Raising a lower bound for paired electrons, a few operators at a time: one C=S bond and one C–H σ bond of thioacetaldehyde with its C2–H7 bond stretched to 1.55 Å

Thioacetaldehyde (C₂H₄S, SMILES CC=S, with its heavy atoms numbered from the left), with its C2–H7 bond stretched from 1.09 to 1.55 Å. Bond lengths in Å: C2–S 1.61. We keep 6 electrons in 6 localized RHF/cc-pVDZ orbitals, and freeze the other 26. Filled in the mean field: 1 = σ(C2–S), 2 = σ(C2–H7), 3 = π(C2–S). Empty: 4 = π*(C2–S), 5 = σ*(C2–H7), 6 = σ*(C2–S).

We keep only the states in which every orbital is empty or holds a pair (seniority zero), so that each orbital is a pseudospin. Let b_p remove the pair from orbital p, and n_p = b_p†b_p. Operators on different orbitals commute, b_p b_p = 0 and b_p b_p† = 1 − n_p. Then H = Σ ε_p n_p + Σ_(p<q) [V_pq n_p n_q + K_pq (b_p†b_q + b_q†b_p)], where ε is the energy of a pair, V the repulsion of two pairs and K the exchange integral. It is defined by these rounded values, in millihartree, and any others are zero.
ε1 = −5606, ε2 = −4221, ε3 = −4093, ε4 = −3869, ε5 = −3439, ε6 = −3472
V12 = 1424, V13 = 1721, V14 = 1812, V15 = 1508, V16 = 2024, V23 = 1146, V24 = 1424, V25 = 1831, V26 = 1314, V34 = 1367, V35 = 1188, V36 = 1630, V45 = 1487, V46 = 1693, V56 = 1395
K12 = 16, K13 = 54, K14 = 25, K15 = 19, K16 = 121, K23 = 8, K24 = 22, K25 = 157, K26 = 14, K34 = 111, K35 = 7, K36 = 24, K45 = 19, K46 = 31, K56 = 19

E₀ is the lowest energy of this H for 3 pairs. Leaving out states can only raise the energy, so a lower bound for this H is not one for the whole active space. ⟨H⟩ is linear in the moments, the expectation values of normal-ordered products. As H is real, we can take the state to be real, so that a product and its adjoint have the same moment. Minimizing ⟨H⟩ over all values of the moments that meet a chosen set of necessary conditions is a semidefinite program, and gives a lower bound (the moment or sum-of-squares hierarchy, or bootstrap).

The conditions that we impose are:
- Products of occupations have the moments of some probability distribution over determinants with 3 pairs. Any other moment has the box bounds ±0.5.
- The square O†O has ⟨O†O⟩ ≥ 0 for every real combination O of the operators in a chosen basis, so that their moment matrix ⟨A†B⟩ is positive semidefinite. The basis can hold products of b, b† and n on up to two orbitals. The matrix has a block for each change in the number of pairs: b (with nb), b† (with nb†), b†b (with 1, n and nn), bb and b†b†. A moment enters the program when it first appears in H or in a condition, so a larger basis can bring new unknowns. So we test a candidate on the known part of its matrix, leaving out the operators whose products with it are new moments.

This H is small enough to diagonalize, so we do that first. To make a trial state, we take the main kets of the exact lowest state, and optimize and round their amplitudes. This trial state, which we don't normalize, gives an upper bound. Its kets list the orbitals that hold a pair.
ψ = 200|1 2 3⟩ − 36|1 2 4⟩ − 33|1 3 5⟩ − 12|2 3 6⟩ + 6|1 4 5⟩ − 3|1 3 4⟩ − 3|1 2 6⟩ − 2|2 3 4⟩ + 2|2 4 6⟩ + 2|3 5 6⟩ − |2 3 5⟩
Its energy is U ≈ −9683.659, and its correlation energy, counted from its first ket, is 55. The orbitals hold 1.99, 1.95, 1.94, 0.06, 0.05 and 0.01 electrons. By the gap we mean U minus the lower bound, and by a gain or loss a rise or fall of the lower bound. We also use E₀ to judge our progress and decide when to stop.

We start with these operators in the basis:
Block b†: b1†, b2†, b3†, b4†, b5†, b6†
The bound is then −9741.2.

At each step we look for single operators or small groups that would rule out the current minimizer, and shortlist them, mainly by cheap estimates that use ψ. We try each candidate by solving again, and keep the one that raises the bound most per operator. Those that we show or work through are picked afterwards: the winner, and a sample that favours large gains and violations. Choices are made before rounding, and ties or very near ties are broken arbitrarily. Gains, losses and computed bounds follow from the rounded gaps, so a very small gain or loss shows as zero. Moments, matrix entries, weights and other diagnostics are each rounded from unrounded values, so they can disagree in the last digits, or show as zero when small. Numbers are computed in floating point unless they are called proved. Proved bounds are rounded outwards, and the windows between them come from the printed numbers, as do percentages. By the minimizer we mean the optimal moments, taken near their analytic centre if they aren't unique.

The dual solution is a certificate: it writes ⟨H⟩ as the bound plus nonnegative terms, such as weighted squares. A term's slack is its value in ψ, so the slacks add up to the gap and show where the bound, or ψ, falls short. In a tight certificate, an operator's square can therefore have a large weight only if the operator nearly annihilates ψ. A certificate's split into squares isn't unique, so squares that we quote in different places can come from different splits.

Step 1. The gap is 57.5. We try 18 candidates.
Terms with most slack, taking at most one from each block: the square of b1† + 0.96 b6† + 0.94 b5† + 0.94 b4† + … with weight 19 has 43; 22(0.5 + ⟨b4†b6⟩) has 11.
The off-diagonal moments that lower the minimizer's energy most, relative to ψ, are ⟨b4†b6⟩ = −0.5 (0.00 in ψ; coefficient 62 in ⟨H⟩, counting every term with this moment), ⟨b5†b6⟩ = −0.5 (0.00 in ψ; coefficient 38 in ⟨H⟩), ⟨b4†b5⟩ = −0.47 (0.00 in ψ; coefficient 38 in ⟨H⟩) and ⟨b1†b6⟩ = −0.074 (−0.060 in ψ; coefficient 242 in ⟨H⟩).
As a check, we then solve for each operator not yet in block b†, with these gains: n1b2† → 0.0; n2b1† → 0.0; n1b3† → 0.0; n3b1† → 0.0; n1b4† → 0.0; n4b1† → 0.0; n1b5† → 0.0; n5b1† → 0.0; n1b6† → 0.0; n6b1† → 2.1; n2b3† → 0.0; n3b2† → 0.0; n2b4† → 0.0; n4b2† → 0.0; n2b5† → 0.0; n5b2† → 0.0; n2b6† → 0.0; n6b2† → 2.0; n3b4† → 0.0; n4b3† → 0.0; n3b5† → 0.0; n5b3† → 0.2; n3b6† → 0.0; n6b3† → 1.0; n4b5† → 8.1; n5b4† → 8.9; n4b6† → 13.5; n6b4† → 23.0; n5b6† → 9.5; n6b5† → 13.9.
The best of these is also the best of our candidates. We keep n6b4†.

Step 2. The gap is 34.5. We try 19 candidates, and show 8.
Terms with most slack: 30(0.5 + ⟨b5†b6⟩) has 15; 28(0.5 + ⟨b4†b5⟩) has 14.
(a) The minimizer has ⟨b4†b6⟩ = −0.051 (0.00 in ψ; coefficient 62 in ⟨H⟩), ⟨n4⟩ = 0.03, ⟨n6⟩ = 0.003 and ⟨n4n6⟩ = 0. For O = n6b4† + 0.7 n4b6†,
⟨O†O⟩ = [⟨n6⟩ − ⟨n4n6⟩] + 0.49[⟨n4⟩ − ⟨n4n6⟩] + 1.4⟨b4†b6⟩ = 0.003 + 0.015 − 0.071 = −0.053, against 0.023 in ψ.
Adding n4b6† would bring in 4 new moments. It gains 1.3.
(b) The minimizer has ⟨b5†b6⟩ = −0.5 (0.00 in ψ; coefficient 38 in ⟨H⟩) and ⟨n5n6⟩ = 0. For O = n6b5† + 0.4 b6†,
⟨O†O⟩ = [⟨n6⟩ − ⟨n5n6⟩] + 0.16[1 − ⟨n6⟩] + 0.8⟨b5†b6⟩ = 0.00 + 0.16 − 0.40 = −0.24, against 0.16 in ψ.
Adding n6b5† would bring in the new moments ⟨n6b1†b5⟩, ⟨n6b2†b5⟩ and ⟨n6b3†b5⟩, and constrain ⟨b5†b6⟩, whose box-bound term has slack 15.1. It gains 13.1.
(c) The minimizer has ⟨b4†b5⟩ = −0.5 (0.00 in ψ; coefficient 38 in ⟨H⟩) and ⟨n5⟩ = 0.02. For O = b5 + 0.7 b4 + 0.7 b6,
⟨O†O⟩ = ⟨n5⟩ + 0.49⟨n4⟩ + 0.49⟨n6⟩ + 1.4⟨b4†b5⟩ + 1.4⟨b5†b6⟩ + 0.98⟨b4†b6⟩ = 0.02 + 0.01 + 0.00 − 0.70 − 0.70 − 0.05 = −1.42, against 0.05 in ψ.
Adding b4, b5 and b6 would constrain ⟨b5†b6⟩ and ⟨b4†b5⟩, whose box-bound terms have slack 15.1 + 14.2 = 29.3. They gain 29.5.
Gains from other candidates: n5 and b5†b6 → 14.9; b6†b4, b6†b5 and n6 → 29.0; n4b5† → 9.0; n5b6† → 11.0; n5b6† and n6b5† → 14.9.
We keep n6b5†. The new certificate has n6b5† in the square of n6b5† + 0.08 b6†, with weight 185, and its cross terms with n6b5† supply 30 of the coefficient 38 of ⟨b5†b6⟩ in ⟨H⟩.

In tables, O combines the new operators, and perhaps some already in the basis, so that its square has a negative average at the minimizer.

Step 3. The gap is 21.38. We try 17 candidates, and show 8.
Off the diagonal, the energy is lowered most by ⟨b4†b5⟩ = −0.5 (0.00 in ψ; coefficient 38 in ⟨H⟩), ⟨b1†b6⟩ = −0.084 (−0.060 in ψ; coefficient 242 in ⟨H⟩), ⟨b4†b6⟩ = −0.08 (0.00 in ψ; coefficient 62 in ⟨H⟩) and ⟨b5†b6⟩ = −0.08 (0.00 in ψ; coefficient 38 in ⟨H⟩).
The minimizer has ⟨b4†b5⟩ = −0.5 (0.00 in ψ; coefficient 38 in ⟨H⟩), ⟨n4⟩ = 0.03, ⟨n5⟩ = 0.02 and ⟨n4n5⟩ = 0.01. For O = b5†b4 + 0.8 n5 + 0.3,
⟨O†O⟩ = [⟨n4⟩ − ⟨n4n5⟩] + 0.64⟨n5⟩ + 0.09 + 2.2⟨b4†b5⟩ + 0.48⟨n5⟩ = 0.02 + 0.01 + 0.09 − 1.10 + 0.01 = −0.97, against 0.16 in ψ.
Adding the constant, b5†b4 and n5 would constrain ⟨b4†b5⟩, whose box-bound term has slack 14.2. They gain 13.36.
Other candidates:
add | O | ⟨O†O⟩ | in ψ | gain
n4, b4†b5 | n4 + b4†b5 | −1.0 | 0.06 | 13.38
b5†b4, n5 | b5†b4 + n5 | −1.0 | 0.06 | 13.36
b6†b4, b6†b5 | b6†b4 + b6†b5 | −1.0 | 0.06 | 13.43
b4, b5 | b4 + b5 | −0.95 | 0.063 | 13.26
n4b5†, n5b4† | n4b5† + n5b4† | −1.0 | 0.06 | 13.65
n5b4† | n5b4† + 0.4 b5† | −0.23 | 0.18 | 10.46
n5b6† | n6b5† + 0.9 n5b6† | −0.12 | 0.026 | 1.74
We keep n5b4†.

If a square averages to −v at the minimizer, forcing it up to zero should raise the bound by about kv²/2, where k is its stiffness. A new operator often gains more than that, since it allows other squares too. One extra solve gives the stiffness of every square: 1/k = gᵀ(∇²Φ)⁻¹g, where g is the gradient of that average with respect to the independent moments, and Φ = −μ Σ log det is the interior-point solver's barrier, summed over the blocks and scalar inequalities, at the central path's point with μ = gap/200. These estimates can be a poor guide, so we leave them out at steps where box bounds account for much of the gap, and out of a step's table, or its set of worked examples, if that has an estimate far above the gap.

Step 4. The gap is 10.92. We try 19 candidates, and show 8.
Terms with most slack: the square of n6b4† + 0.9 b1† + 0.64 b2† + 0.54 n5b4† + … with weight 160 has 5.6.
(a) The minimizer has ⟨b4†b5⟩ = −0.16 (0.00 in ψ; coefficient 38 in ⟨H⟩), ⟨n4⟩ = 0.03, ⟨n5⟩ = 0.03 and ⟨n4n5⟩ = 0. For O = n4b5† + n5b4†,
⟨O†O⟩ = [⟨n4⟩ − ⟨n4n5⟩] + [⟨n5⟩ − ⟨n4n5⟩] + 2⟨b4†b5⟩ = 0.03 + 0.03 − 0.32 = −0.26, against 0.061 in ψ.
Adding n4b5† would bring in 4 new moments, and give the enlarged matrix the lowest eigenvalue −0.15, whose eigenvector's square has stiffness 860, which suggests a gain of 10. It gains 3.19.
(b) The minimizer has ⟨n5b2†b4⟩ = 0.029 (0.000 in ψ; coefficient 0 in ⟨H⟩), ⟨n2⟩ = 0.969, ⟨n4⟩ = 0.034, ⟨n5⟩ = 0.0313, ⟨n2n4⟩ = 0.034, ⟨n2n5⟩ = 0, ⟨n4n5⟩ = 0 and ⟨n2n4n5⟩ = 0. For O = n5b4† − 0.7 b2† − 0.6 b4† + 0.6 n2b4†,
⟨O†O⟩ = [⟨n5⟩ − ⟨n4n5⟩] + 0.49[1 − ⟨n2⟩] + 0.36[1 − ⟨n4⟩] + 0.36[⟨n2⟩ − ⟨n2n4⟩] − 1.4⟨n5b2†b4⟩ − 1.2[⟨n5⟩ − ⟨n4n5⟩] + 1.2[⟨n2n5⟩ − ⟨n2n4n5⟩] − 0.72[⟨n2⟩ − ⟨n2n4⟩] = 0.731 (diagonal) − 0.751 (cross terms) = −0.020, against 0.017 in ψ.
Adding n2b4† would bring in 5 new moments, and give eigenvalue −0.0094 and stiffness 81000, so we expect 3.6. It gains 3.30.
Gains from other candidates: b5†b2, b5†b4 and n5 → 3.82; b6†b4 and b6†b5 → 3.10; b2, b4 and b5 → 3.81; b4 and b5 → 2.98; n4b2† → 1.73; n4b3† → 0.19.
We keep n2b4†. To see why n2b4† and b4† go together, note that n2b4†|1 2 3⟩ = b4†|1 2 3⟩. So this ket of ψ is annihilated by n2b4† − b4†. Its square averages to 0.026 in ψ, against 0.94 for n2b4† alone. The new certificate has n2b4† in the square of n5b4† − 0.98 b4† + 0.98 n2b4† − 0.15 b2† + …, with weight 525.

Step 5. The gap is 7.62. We try 23 candidates, and show 8.
Off the diagonal, the energy is lowered most by ⟨b1†b6⟩ = −0.083 (−0.060 in ψ; coefficient 242 in ⟨H⟩), ⟨b4†b6⟩ = −0.07 (0.00 in ψ; coefficient 62 in ⟨H⟩), ⟨b5†b6⟩ = −0.07 (0.00 in ψ; coefficient 38 in ⟨H⟩) and ⟨b4†b5⟩ = −0.04 (0.00 in ψ; coefficient 38 in ⟨H⟩).
The minimizer has ⟨b5†b6⟩ = −0.070 (0.00 in ψ; coefficient 38 in ⟨H⟩), ⟨n5⟩ = 0.03, ⟨n6⟩ = 0.01 and ⟨n5n6⟩ = 0. For O = b5†b6 + 0.9 n5,
⟨O†O⟩ = [⟨n6⟩ − ⟨n5n6⟩] + 0.81⟨n5⟩ + 1.8⟨b5†b6⟩ = 0.010 + 0.024 − 0.126 = −0.092, against 0.026 in ψ.
Adding n5 and b5†b6 would give eigenvalue −0.054 and stiffness 1500, so we expect 2.2. They gain 1.46.
Other candidates:
add | lowest eigenvector of the enlarged matrix | eigenvalue −v | eigenvector's square in ψ | k | kv²/2 | gain
b6†b3, b6†b4, n6 | 0.7 b6†b4 + 0.7 n6 + 0.1 b6†b3 | −0.072 | 0.0025 | 1300 | 3.4 | 2.67
b6†b4, b6†b5, n6 | 0.7 n6 + 0.5 b6†b4 + 0.5 b6†b5 | −0.10 | 0.021 | 540 | 2.7 | 2.82
b3, b4, b6 | 0.7 b4 + 0.7 b6 + 0.1 b3 | −0.072 | 0.0025 | 1300 | 3.4 | 2.67
n6b1† | 0.8 n6b1† + 0.5 b1† + 0.1 b6† + … | −0.011 | 0.0010 | 22000 | 1.3 | 0.38
n4b3† | 0.8 n4b3† + 0.5 b3† − 0.2 n6b4† + 0.1 b4† + … | −0.0075 | 0.00033 | 13000 | 0.37 | 0.26
n4b6† | 0.7 n6b4† + 0.6 n4b6† + 0.1 n5b4† + 0.1 b4† + … | −0.061 | 0.024 | 810 | 1.5 | 2.22
n5b6† | 0.7 n6b5† + 0.7 n5b6† + 0.2 n6b4† + 0.1 n5b4† + … | −0.060 | 0.021 | 460 | 0.83 | 1.48
We keep n4b6†. The new certificate has n4b6† in the square of n6b4† + 0.21 n4b6† + …, with weight 119, and its cross terms with n4b6† supply 48 of the coefficient 62 of ⟨b4†b6⟩ in ⟨H⟩.

Step 6. The gap is 5.40. We try 22 candidates, and show 11.
Terms with most slack: the square of b1† + 0.74 n6b5† + 0.42 b2† + 0.35 b3† + … with weight 384 has 2.8.
(a) The minimizer has ⟨b1†b6⟩ = −0.085 (−0.060 in ψ; coefficient 242 in ⟨H⟩) and ⟨n6⟩ = 0.0016 (0.0038 in ψ). For A = n6b1† and B = b6†,
⟨A†A⟩ = ⟨n6⟩ − ⟨n1n6⟩ = 0
⟨A†B⟩ = ⟨b1†b6⟩ = −0.085, ⟨B†B⟩ = 1 − ⟨n6⟩ = 1.00
So O = A + 0.1B has ⟨O†O⟩ = −0.0070, against 0.0016 in ψ.
Adding n6b1† would bring in 4 new moments, and give eigenvalue −0.012 and stiffness 27000, so we expect 1.9. It gains 1.07.
(b) The minimizer has ⟨b1†b6⟩ = −0.085 (−0.060 in ψ; coefficient 242 in ⟨H⟩) and ⟨n6⟩ = 0.0016 (0.0038 in ψ). For A = b1†b6 and B = 1,
⟨A†A⟩ = ⟨n6⟩ − ⟨n1n6⟩ = 0
⟨A†B⟩ = ⟨b1†b6⟩ = −0.085, ⟨B†B⟩ = 1
So O = A + 0.1B has ⟨O†O⟩ = −0.0070, against 0.0017 in ψ.
Adding the constant and b1†b6 would give eigenvalue −0.0072 and stiffness 69000, so we expect 1.8. They gain 1.07.
(c) The minimizer has ⟨n4⟩ = 0.038 (0.032 in ψ) and ⟨b1†b6⟩ = −0.085 (−0.060 in ψ; coefficient 242 in ⟨H⟩). For A = b1†b4† and B = b4†b6†,
⟨A†A⟩ = 1 − ⟨n1⟩ − ⟨n4⟩ + ⟨n1n4⟩ = 0
⟨A†B⟩ = ⟨b1†b6⟩ − ⟨n4b1†b6⟩ = −0.082, ⟨B†B⟩ = 1 − ⟨n4⟩ − ⟨n6⟩ + ⟨n4n6⟩ = 0.96
So O = A + 0.1B has ⟨O†O⟩ = −0.0068, against 0.0016 in ψ.
Adding b1†b4† and b4†b6† would give eigenvalue −0.0069 and stiffness 74000, so we expect 1.8. They gain 0.92.
Gains from other candidates: b6†b1, b6†b4 and n6 → 1.33; b1 and b6 → 0.73; n4b1† → 0.92; n2b5† → 0.16; n5b3† → 0.03; n4b5† → 0.35; n5b6† → 0.70; b1b6 and b5b6 → 0.69.
We keep n6b1†. Note that n6b1†|2 3 6⟩ = b6†|1 2 3⟩. These kets have amplitudes −12 and 200 in ψ, so they cancel in n6b1† + 0.06 b6†. Its square averages to 0.000005 in ψ, against 0.0036 for n6b1† alone. The new certificate has n6b1† in the square of n6b1† − 0.45 b1† + 0.04 b6† + …, with weight 3026, and its cross terms with n6b1† supply 231 of the coefficient 242 of ⟨b1†b6⟩ in ⟨H⟩.

Step 7. The gap is 4.33. We try 22 candidates.
Off the diagonal, the energy is lowered most by ⟨b5†b6⟩ = −0.07 (0.00 in ψ; coefficient 38 in ⟨H⟩), ⟨b1†b6⟩ = −0.070 (−0.060 in ψ; coefficient 242 in ⟨H⟩), ⟨b4†b5⟩ = −0.04 (0.00 in ψ; coefficient 38 in ⟨H⟩) and ⟨b4†b6⟩ = −0.013 (0.003 in ψ; coefficient 62 in ⟨H⟩).
As a check, we then solve for each operator not yet in block b†, with these gains: n1b2† → 0.00; n2b1† → 0.01; n1b3† → 0.00; n3b1† → 0.00; n1b4† → 0.24; n4b1† → 0.01; n1b5† → 1.21; n5b1† → 1.02; n1b6† → 0.01; n2b3† → 0.03; n3b2† → 0.00; n4b2† → 0.36; n2b5† → 0.20; n5b2† → 0.03; n2b6† → 0.01; n6b2† → 0.04; n3b4† → 0.01; n4b3† → 0.02; n3b5† → 0.00; n5b3† → 0.04; n3b6† → 0.03; n6b3† → 0.05; n4b5† → 0.34; n5b6† → 1.71.
The best of these is also the best of our candidates. We keep n5b6†.

Step 8. The gap is 2.616. We try 22 candidates, and show 9.
Terms with most slack: the square of b1† + 0.96 b2† + 0.59 b3† − 0.41 n6b1† + … with weight 353 has 1.1.
(a) The minimizer has ⟨b4†b6⟩ = −0.012 (0.003 in ψ; coefficient 62 in ⟨H⟩), ⟨n3⟩ = 0.97, ⟨n4⟩ = 0.033, ⟨n6⟩ = 0.004, ⟨b3†b4⟩ = −0.176 and ⟨b3†b6⟩ = −0.031. For O = b4 + 0.9 b6 + 0.2 b3,
⟨O†O⟩ = ⟨n4⟩ + 0.81⟨n6⟩ + 0.04⟨n3⟩ + 1.8⟨b4†b6⟩ + 0.4⟨b3†b4⟩ + 0.36⟨b3†b6⟩ = 0.033 + 0.003 + 0.039 − 0.022 − 0.070 − 0.011 = −0.028, against 0.0042 in ψ.
Adding b3, b4 and b6 would give eigenvalue −0.015 and stiffness 19000, so we expect 2.1. They gain 0.691.
(b) The minimizer has ⟨n5b2†b4⟩ = 0.0042 (0.000 in ψ; coefficient 0 in ⟨H⟩), ⟨n2⟩ = 0.9717, ⟨n4⟩ = 0.0326, ⟨n5⟩ = 0.0290, ⟨n2n4⟩ = 0.0324, ⟨n2n5⟩ = 0.0006, ⟨n4n5⟩ = 0.0002 and ⟨n2n4n5⟩ = 0. For O = n4b2† − 0.6 n5b4† + 0.5 b4† − 0.5 n2b4†,
⟨O†O⟩ = [⟨n4⟩ − ⟨n2n4⟩] + 0.36[⟨n5⟩ − ⟨n4n5⟩] + 0.25[1 − ⟨n4⟩] + 0.25[⟨n2⟩ − ⟨n2n4⟩] − 1.2⟨n5b2†b4⟩ − 0.6[⟨n5⟩ − ⟨n4n5⟩] + 0.6[⟨n2n5⟩ − ⟨n2n4n5⟩] − 0.5[⟨n2⟩ − ⟨n2n4⟩] = 0.4872 (diagonal) − 0.4916 (cross terms) = −0.0044, against 0.0013 in ψ.
Adding n4b2† would bring in 6 new moments, and give eigenvalue −0.0026 and stiffness 61000, so we expect 0.21. It gains 0.356.
Gains from other candidates: b5†b2, b5†b4 and n5 → 0.628; b6†b3, b6†b4 and n6 → 0.764; n2b5† → 0.203; n6b2† → 0.019; n4b3† → 0.017; n4b5† → 0.341; b2b5 and b4b5 → 0.345.
We keep n4b2†. The new certificate has n4b2† in the square of b4† − n5b4† − 0.99 n2b4† + 0.41 n4b2† + …, with weight 204.

Step 9. The gap is 2.260. We try 22 candidates, and show 12.
(a) The minimizer has ⟨b4†b6⟩ = −0.012 (0.003 in ψ; coefficient 62 in ⟨H⟩), ⟨n3⟩ = 0.97, ⟨n4⟩ = 0.033, ⟨n6⟩ = 0.004, ⟨n3n6⟩ = 0.00, ⟨n4n6⟩ = 0, ⟨b3†b4⟩ = −0.176, ⟨b3†b6⟩ = −0.031 and ⟨n6b3†b4⟩ = 0.000. For O = b6†b4 + n6 + 0.2 b6†b3,
⟨O†O⟩ = [⟨n4⟩ − ⟨n4n6⟩] + ⟨n6⟩ + 0.04[⟨n3⟩ − ⟨n3n6⟩] + 2⟨b4†b6⟩ + 0.4[⟨b3†b4⟩ − ⟨n6b3†b4⟩] + 0.4⟨b3†b6⟩ = 0.033 + 0.004 + 0.039 − 0.024 − 0.070 − 0.012 = −0.030, against 0.0050 in ψ.
Adding b6†b3, b6†b4 and n6 would give eigenvalue −0.015 and stiffness 21000, so we expect 2.4, except that a gain can't exceed the gap. They gain 0.738.
(b) The minimizer has ⟨b4†b5⟩ = −0.018 (0.002 in ψ; coefficient 38 in ⟨H⟩), ⟨n2⟩ = 0.9715, ⟨n5⟩ = 0.0285, ⟨n2n5⟩ = 0, ⟨n4n5⟩ = 0.000 and ⟨n2b4†b5⟩ = 0.000. For O = b5† − n2b5† + 0.6 n5b4†,
⟨O†O⟩ = [1 − ⟨n5⟩] + [⟨n2⟩ − ⟨n2n5⟩] + 0.36[⟨n5⟩ − ⟨n4n5⟩] − 2[⟨n2⟩ − ⟨n2n5⟩] + 1.2⟨b4†b5⟩ − 1.2⟨n2b4†b5⟩ = 0.9715 + 0.9715 + 0.0103 − 1.9430 − 0.0216 + 0.0000 = −0.0113, against 0.012 in ψ.
Adding n2b5† would bring in 5 new moments, and give eigenvalue −0.0054 and stiffness 6900, so we expect 0.10. It gains 0.182.
Gains from other candidates: b4†b3, n4 and b4†b6 → 0.720; b5†b2, n5 and b5†b6 → 0.333; b3, b4 and b6 → 0.656; n2b6† → 0.060; n4b3† → 0.242; n5b3† → 0.013; n6b3† → 0.056; n4b5† → 0.011; b1b6, b3b6 and b4b6 → 0.455; b2†b4†, b2†b5† and b4†b5† → 0.402.
We keep b6†b3, b6†b4 and n6. Note that b6†b4|1 2 4⟩ = b6†b3|1 2 3⟩. These kets have amplitudes −36 and 200 in ψ, so they cancel in b6†b4 + 0.18 b6†b3. Its square averages to 0.00032 in ψ, against 0.032 for b6†b4 alone. The new certificate has b6†b3 in the square of b6†b4 + 0.69 n6 + 0.2 b6†b3, with weight 38, and its cross terms with b6†b3 supply 10 of the coefficient 48 of ⟨b3†b6⟩ in ⟨H⟩.

Step 10. The gap is 1.522. We try 30 candidates, and show 11.
Terms with most slack: the square of b2† + 0.28 b3† + 0.25 b1† + 0.18 b5† + … with weight 775 has 0.74.
(a) The minimizer has ⟨b4†b5⟩ = −0.019 (0.002 in ψ; coefficient 38 in ⟨H⟩). For A = b2†b4†, B = b2†b5† and C = b4†b5†,
⟨A†A⟩ = 1 − ⟨n2⟩ − ⟨n4⟩ + ⟨n2n4⟩ = 0.028
⟨A†B⟩ = ⟨b4†b5⟩ − ⟨n2b4†b5⟩ = −0.019, ⟨B†B⟩ = 1 − ⟨n2⟩ − ⟨n5⟩ + ⟨n2n5⟩ = 0.000
⟨A†C⟩ = ⟨b2†b5⟩ − ⟨n4b2†b5⟩ = −0.16, ⟨B†C⟩ = ⟨b2†b4⟩ − ⟨n5b2†b4⟩ = −0.02, ⟨C†C⟩ = 1 − ⟨n4⟩ − ⟨n5⟩ + ⟨n4n5⟩ = 0.94
So O = A + B + 0.2C has ⟨O†O⟩ = −0.044, against 0.0004 in ψ.
Adding b2†b4†, b2†b5† and b4†b5† would give eigenvalue −0.022 and stiffness 1400, so we expect 0.34. They gain 0.311.
(b) The minimizer has ⟨b4†b5⟩ = −0.019 (0.002 in ψ; coefficient 38 in ⟨H⟩). For A = b6†b4, B = b6†b5 and C = b6†b3,
⟨A†A⟩ = ⟨n4⟩ − ⟨n4n6⟩ = 0.0322
⟨A†B⟩ = ⟨b4†b5⟩ − ⟨n6b4†b5⟩ = −0.0156, ⟨B†B⟩ = ⟨n5⟩ − ⟨n5n6⟩ = 0.028
⟨A†C⟩ = ⟨b3†b4⟩ − ⟨n6b3†b4⟩ = −0.172, ⟨B†C⟩ = ⟨b3†b5⟩ − ⟨n6b3†b5⟩ = −0.006, ⟨C†C⟩ = ⟨n3⟩ − ⟨n3n6⟩ = 0.96
So O = A + 0.5B + 0.2C has ⟨O†O⟩ = −0.0080, against 0.010 in ψ.
Adding b6†b5 would give eigenvalue −0.010 and stiffness 3500, so we expect 0.18. It gains 0.347.
(c) The minimizer has ⟨n5b4†b6⟩ = 0.0093 (0.000 in ψ; coefficient 0 in ⟨H⟩), ⟨n4⟩ = 0.032, ⟨n4n6⟩ = 0 and ⟨n5n6⟩ = 0. For O = n5n6 − 0.3 b6†b4,
⟨O†O⟩ = ⟨n5n6⟩ + 0.09[⟨n4⟩ − ⟨n4n6⟩] − 0.6⟨n5b4†b6⟩ = 0.0000 + 0.0029 − 0.0056 = −0.0027, against 0.0029 in ψ.
Adding n5n6 would give eigenvalue −0.0082 and stiffness 1100, so we expect 0.037. It gains 0.018. The new minimizer satisfies this square mainly by moving ⟨n5b4†b6⟩ from 0.0093 to 0.0001.
Gains from other candidates: b5†b1, n5 and b5†b6 → 0.305; b6†b1 → 0.307; b6†b1, b6†b2 and b6†b5 → 0.955; n2n6 → 0.017; b2, b5 and b6 → 0.326; n2b3† → 0.014; n2b5† → 0.138; n5b3† → 0.015.
We keep b6†b5.

Step 11. The gap is 1.175. We try 30 candidates, and show 8.
(a) The minimizer has ⟨n5b4†b6⟩ = 0.008 (0.000 in ψ; coefficient 0 in ⟨H⟩). For A = n5n6, B = b6†b4 and C = b6†b3,
⟨A†A⟩ = ⟨n5n6⟩ = 0
⟨A†B⟩ = ⟨n5b4†b6⟩ = 0.0082, ⟨B†B⟩ = ⟨n4⟩ − ⟨n4n6⟩ = 0.032
⟨A†C⟩ = ⟨n5b3†b6⟩ = −0.002, ⟨B†C⟩ = ⟨b3†b4⟩ − ⟨n6b3†b4⟩ = −0.172, ⟨C†C⟩ = ⟨n3⟩ − ⟨n3n6⟩ = 0.96
So O = A − 0.9B − 0.2C has ⟨O†O⟩ = −0.012, against 0.0017 in ψ.
Adding n5n6 would give eigenvalue −0.0074 and stiffness 3700, so we expect 0.10. It gains 0.039.
(b) The minimizer has ⟨n6b4†b5⟩ = −0.0037 (0.000 in ψ; coefficient 0 in ⟨H⟩), ⟨n4n6⟩ = 0 and ⟨n5n6⟩ = 0. For O = b4b6 + b5b6,
⟨O†O⟩ = ⟨n4n6⟩ + ⟨n5n6⟩ + 2⟨n6b4†b5⟩ = 0.0000 + 0.0000 − 0.0074 = −0.0074, against 0.00019 in ψ.
Adding b4b6 and b5b6 would give eigenvalue −0.0037 and stiffness 25000, so we expect 0.17. They gain 0.073.
(c) The minimizer has ⟨b5†b6⟩ = −0.009 (0.000 in ψ; coefficient 38 in ⟨H⟩). For A = n6, B = b6†b5 and C = b6†b1,
⟨A†A⟩ = ⟨n6⟩ = 0.0040
⟨A†B⟩ = ⟨b5†b6⟩ = −0.0091, ⟨B†B⟩ = ⟨n5⟩ − ⟨n5n6⟩ = 0.028
⟨A†C⟩ = ⟨b1†b6⟩ = −0.063, ⟨B†C⟩ = ⟨b1†b5⟩ − ⟨n6b1†b5⟩ = −0.01, ⟨C†C⟩ = ⟨n1⟩ − ⟨n1n6⟩ = 1.00
So O = A + 0.3B + 0.07C has ⟨O†O⟩ = −0.0033, against 0.0027 in ψ.
Adding b6†b1 would give eigenvalue −0.0040 and stiffness 60000, so we expect 0.48. It gains 0.471.
Gains from other candidates: b5†b2, n5 and b5†b6 → 0.171; b6†b2 → 0.226; n3n6 → 0.005; b2, b5 and b6 → 0.173; n2b5† → 0.088.
We keep b6†b1. Note that n6|2 3 6⟩ = b6†b1|1 2 3⟩. These kets have amplitudes −12 and 200 in ψ, so they cancel in n6 + 0.06 b6†b1. Its square averages to 0.00022 in ψ, against 0.0038 for n6 alone. The new certificate has b6†b1 in the square of n6 + 0.07 b6†b4 + 0.06 b6†b1 + 0.03 b6†b5 + …, with weight 514, and its cross terms with b6†b1 supply 65 of the coefficient 242 of ⟨b1†b6⟩ in ⟨H⟩.

Step 12. The gap is 0.704. We try 25 candidates, and show 8.
Slack in each block or other part of the certificate, leaving out any that rounds to zero: determinants 0.03, b†b 0.13, b† 0.54.
(a) The minimizer has ⟨b4†b5⟩ = −0.008 (0.002 in ψ; coefficient 38 in ⟨H⟩). For A = b2†b4, B = b2†b5 and C = n2,
⟨A†A⟩ = ⟨n4⟩ − ⟨n2n4⟩ = 0.001
⟨A†B⟩ = ⟨b4†b5⟩ − ⟨n2b4†b5⟩ = −0.008, ⟨B†B⟩ = ⟨n5⟩ − ⟨n2n5⟩ = 0.027
⟨A†C⟩ = ⟨b2†b4⟩ = −0.021, ⟨B†C⟩ = ⟨b2†b5⟩ = −0.163, ⟨C†C⟩ = ⟨n2⟩ = 0.97
So O = A + B + 0.2C has ⟨O†O⟩ = −0.023, against 0.0013 in ψ.
Adding n2, b2†b4 and b2†b5 would bring in 9 new moments, and give eigenvalue −0.011 and stiffness 5100, so we expect 0.31. They gain 0.246, though none of them helps alone.
(b) The minimizer has ⟨b4†b5⟩ = −0.008 (0.002 in ψ; coefficient 38 in ⟨H⟩). For A = b2†b4, B = b2†b5 and C = 1,
⟨A†A⟩ = ⟨n4⟩ − ⟨n2n4⟩ = 0.001
⟨A†B⟩ = ⟨b4†b5⟩ − ⟨n2b4†b5⟩ = −0.008, ⟨B†B⟩ = ⟨n5⟩ − ⟨n2n5⟩ = 0.027
⟨A†C⟩ = ⟨b2†b4⟩ = −0.021, ⟨B†C⟩ = ⟨b2†b5⟩ = −0.163, ⟨C†C⟩ = 1
So O = A + B + 0.2C has ⟨O†O⟩ = −0.022, against 0.0023 in ψ.
Adding the constant, b2†b4 and b2†b5 would bring in 6 new moments, and give eigenvalue −0.011 and stiffness 5200, so we expect 0.31. They gain 0.222, though none of them helps alone.
(c) The minimizer has ⟨n4b5†b6⟩ = −0.0031 (0.0000 in ψ; coefficient 0 in ⟨H⟩). For A = n4n6 and B = b6†b5,
⟨A†A⟩ = ⟨n4n6⟩ = 0
⟨A†B⟩ = ⟨n4b5†b6⟩ = −0.0031, ⟨B†B⟩ = ⟨n5⟩ − ⟨n5n6⟩ = 0.027
So O = A + 0.1B has ⟨O†O⟩ = −0.00035, against 0.00036 in ψ.
Adding n4n6 would give eigenvalue −0.0010 and stiffness 7100, so we expect 0.004. It gains 0.008.
Gains from other candidates: b6†b2 → 0.137; n6b4 and n6b5 → 0.061; n2b5† → 0.059; n6b2† → 0.003; b2†b4†, b2†b5† and b4†b5† → 0.196.
We keep b6†b2. Note that b6†b5|1 3 5⟩ = b6†b2|1 2 3⟩. These kets have amplitudes −33 and 200 in ψ, so they cancel in b6†b5 + 0.17 b6†b2. Its square averages to 0.00005 in ψ, against 0.026 for b6†b5 alone. The new certificate has b6†b2 in the square of b6†b5 + 0.28 n6 + 0.17 b6†b2 + 0.11 b6†b4 + …, with weight 116, and its cross terms with b6†b2 supply 11 of the coefficient 28 of ⟨b2†b6⟩ in ⟨H⟩.

Step 13. The gap is 0.567. We try 28 candidates.
Terms with most slack: the square of b2† + 0.39 b1† + 0.34 b3† + 0.17 b5† + … with weight 581 has 0.20; the square of b6†b5 + 0.53 n6 + 0.17 b6†b2 + 0.09 b6†b4 + … with weight 110 has 0.08.
As a check, we then solve for each operator not yet in block b†, with these gains: n1b2† → 0.002; n2b1† → 0.008; n1b3† → 0.000; n3b1† → 0.000; n1b4† → 0.000; n4b1† → 0.053; n1b5† → 0.000; n5b1† → 0.017; n1b6† → 0.000; n2b3† → 0.009; n3b2† → 0.025; n2b5† → 0.102; n5b2† → 0.104; n2b6† → 0.008; n6b2† → 0.281; n3b4† → 0.000; n4b3† → 0.000; n3b5† → 0.000; n5b3† → 0.011; n3b6† → 0.015; n6b3† → 0.190; n4b5† → 0.020.
The best of these is also the best of our candidates. We keep n6b2†.

Step 14. The gap is 0.286. We try 22 candidates, and show 8.
Terms with most slack: the square of n6b2† − 0.52 b2† + 0.37 n6b1† + 0.19 n6b5† + … with weight 2900 has 0.09; the square of n6 + 0.09 b6†b4 + 0.06 b6†b1 + 0.06 b6†b5 + … with weight 505 has 0.035.
add | eigenvector | −v | in ψ | k | kv²/2 | gain
b4†b2, b4†b5, n2n6 | 0.8 b4†b5 + 0.5 n6 − 0.3 n2n6 + 0.1 b4†b2 + … | −0.0029 | 0.00027 | 43000 | 0.18 | 0.055
n4n6 | 0.7 n4n6 + 0.7 b6†b5 + 0.1 b6†b2 + 0.06 b6†b4 + … | −0.0030 | 0.00006 | 400 | 0.002 | 0.013
b3, b4, n6b5 | 0.7 n6b5 + 0.7 b4 + 0.1 b3 | −0.0030 | 0.00020 | 43000 | 0.19 | 0.040
n6b4, n6b5 | 0.7 n6b4 + 0.7 n6b5 | −0.0033 | 0.00009 | 40000 | 0.22 | 0.043
n2b5† | 0.5 n2b5† − 0.5 b5† − 0.5 n6b4† − 0.3 n6b5† + … | −0.0016 | 0.0017 | 33000 | 0.042 | 0.039
n5b2† | 0.6 n5b2† − 0.6 b2† − 0.4 n4b2† + 0.3 n6b4† + … | −0.00030 | 0.00062 | 200000 | 0.009 | 0.058
n6b3† | 0.8 n6b3† + 0.5 b3† + 0.2 n6b4† + 0.09 b4† + … | −0.000088 | 0.000069 | 260000 | 0.001 | 0.001
b4b6, b5b6 | 0.7 b4b6 + 0.7 b5b6 | −0.0033 | 0.00009 | 40000 | 0.22 | 0.043
We keep n5b2†. The new certificate has n5b2† in the square of b2† − 0.83 n5b2† − 0.41 n6b2† − 0.28 n5b4† + …, with weight 566.

With 16 operators added, the bound is −9683.887 and the gap is 0.228. We stop here, because little is left to gain in this way.

Gains from completing one block: b†b → 0.105; b → 0.105; b† → 0.102; bb → 0.076; b†b† → 0.045.
Putting every allowed operator into the basis would leave a gap of 0.123.

A cheaper search takes the candidate with the highest score per operator at each step, without trying the others. Let −v be the lowest eigenvalue that the candidate's block would have at the minimizer, and s the average in ψ of that eigenvector's square. From the same start, each score picks up to 13 operators, and stops sooner if it finds no candidate that fits. These are its picks, and the gap after each:
By the violation v: n5b6† and n6b5† → 43.2; n4b6† and n6b4† → 18.22; n4b5† and n5b4† → 4.90; n6b1† → 2.826; b5†b2, b5†b4 and n5 → 1.990; b5†b6 → 1.547; b5†b3 → 1.285; n5b3† → 1.079.
By the relative violation v/(v + s): n6b1† → 55.4; n6b4† → 33.8; n4b6† → 31.1; n4b1† → 31.1; n4b3† → 30.9; n1b4† → 30.8; n1b6† → 30.6; n3b4† → 30.6; n6b3† → 30.6; n6b1 and n6b5 → 29.01; n6b3 → 28.95; n6b4 → 28.86.
By their product v²/(v + s): b4, b5 and b6 → 4.96; b2 → 3.96; n6b1† → 1.630; b3 → 0.765; b1 → 0.379; n6b1 and n6b3 → 0.303; n6b3† → 0.281; n4b3† → 0.275; n4b3 → 0.251; n3b5 → 0.237.
The search above left 0.704 after 13 operators.

The sum-of-squares certificate for the conditions that we chose, rounded to rational numbers and verified in exact arithmetic, proves E₀ ≥ −9683.887. These are some of its main squares:
weight | operator | slack
2751 | n6b1† − 0.49 b1† + 0.03 b6† + … | 0.020
2589 | n6b2† − 0.49 b2† + 0.17 n6b5† + 0.07 n5b2† + … | 0.055
587 | b3† + 0.18 b4† + … | 0.024
451 | b6†b5 + 0.17 b6†b2 + 0.04 b6†b4 + … | 0.012
415 | b2† − 0.9 n5b2† − 0.42 n5b4† + 0.42 b4† + … | 0.039
35 | n5b2† − 0.65 n5b4† − 0.64 n2b4† + 0.64 b4† + … | 0.002

With the trial state, we have proved −9683.887 ≤ E₀ ≤ −9683.658, a window of 0.229, or 0.42% of ψ's correlation energy. Our earlier diagonalization gave E₀ ≈ −9683.781, so the lower bound is off by 0.106 and the upper by 0.123.